The mixture A₅B in a one-dimensional trap, with contact forces

Five bosons A of mass 1 and one particle B of mass 6 move in ℝ, each with p²/2m + ½mx² (ħ = ω = 1). A pair at distance r has V = 0 for AA and V = −δ(r) for AB. E is the ground-state energy.

Bounds, including those on the pairs' levels, are rounded outwards (lower ones down, upper ones up). The gap and percentages come from the printed numbers.

The total mass is 5 + 6 = 11. Post's identity makes H − 1/2 a sum of pair terms ½wp² + ½kr² + V, with k = mm′/11 and w = (m + m′)²/(11mm′). For gδ(r) the lowest level is η√(wk), where 2Γ(¾ − η/2)/Γ(¼ − η/2) = −γ and γ = g/(w³k)^¼.
pair | number | k | w | √(wk) | γ | η | level ≥
AA | 10 | 1/11 | 4/11 | 0.1818 | 0 | 0.5000 | 0.0909
AB | 5 | 6/11 | 49/66 | 0.63636 | −1.45486 | −0.96171 | −0.6120
So E ≥ 0.5 + 10 × 0.0909 − 5 × 0.6120 = −1.6510.

The internal kinetic energy of A₅ can be reshared, since any normalized mix of pᵢ − P/N, pⱼ − P′/N′ and two species' relative momentum is conjugate to r, with P and P′ their total momenta. A share s from N bosons of total mass M gives like pairs w = 4s/M, and n unlike pairs √w = Σ√(s(N − 1)²/Mn) + √((M + M′)²/11MM′n). A gives 0.075 (was 5/11) to AA and 0.925 (was 6/11) to AB (7 ms to optimize).
pair | w, rounded down | √(wk) | γ | η | level ≥
AA | 0.075 × 4/5 ≥ 0.060000 | 0.07385 | 0 | 0.5000 | 0.0369
AB | [√(0.925 × 16/25) + √(11/150)]² ≥ 1.0820 | 0.7682 | −1.09683 | −0.4601 | −0.3535
Now E ≥ 0.5 + 10 × 0.0369 − 5 × 0.3535 = −0.8985.

From above take exp(−½Σar²), with a = 0.12 for AA and 1.3 for AB. A pair has ⟨r²⟩ = (1/2)R and ⟨δ⟩ = 1/√(πR), where R is its resistance in a network of conductances a. Modes within A have stiffness 5 × 0.12 + 1 × 1.3 = 1.9. Energies are rounded up.
pair | R | (1/4)a(1/m + 1/m′) | (1/4)kR | ⟨V⟩ | all such pairs
AA | 2/1.9 ≈ 1.053 | 0.0600 | 0.0240 | 0 | 0.8400
AB | (4/5)/1.9 + 1/6.500 ≈ 0.5749 | 0.3792 | 0.0784 | −0.7440 | −1.4320
With the centre of mass, E ≤ −0.0920.

So −0.8985 ≤ E ≤ −0.0920. The gap 0.8065 is 22% of the trial state's Σ|⟨V⟩| = 3.72, and resharing closed 48% of Post's. Gaussians of the unrounded widths overshoot the reshared levels by totals of 0.0135 for AA and 0.7921 for AB, leaving 0.0009 for the trial state's extra kinetic energy and rounding.

Changing only AB gives:
V for AB | A's share to AB | Post | reshared | upper
δ(r) | 0.6 | 4.575 | 4.579 | 5.309
−0.5δ(r) | 0.78 | 1.251 | 1.376 | 1.590
−2δ(r) | 0.99 | −11.969 | −7.948 | −4.779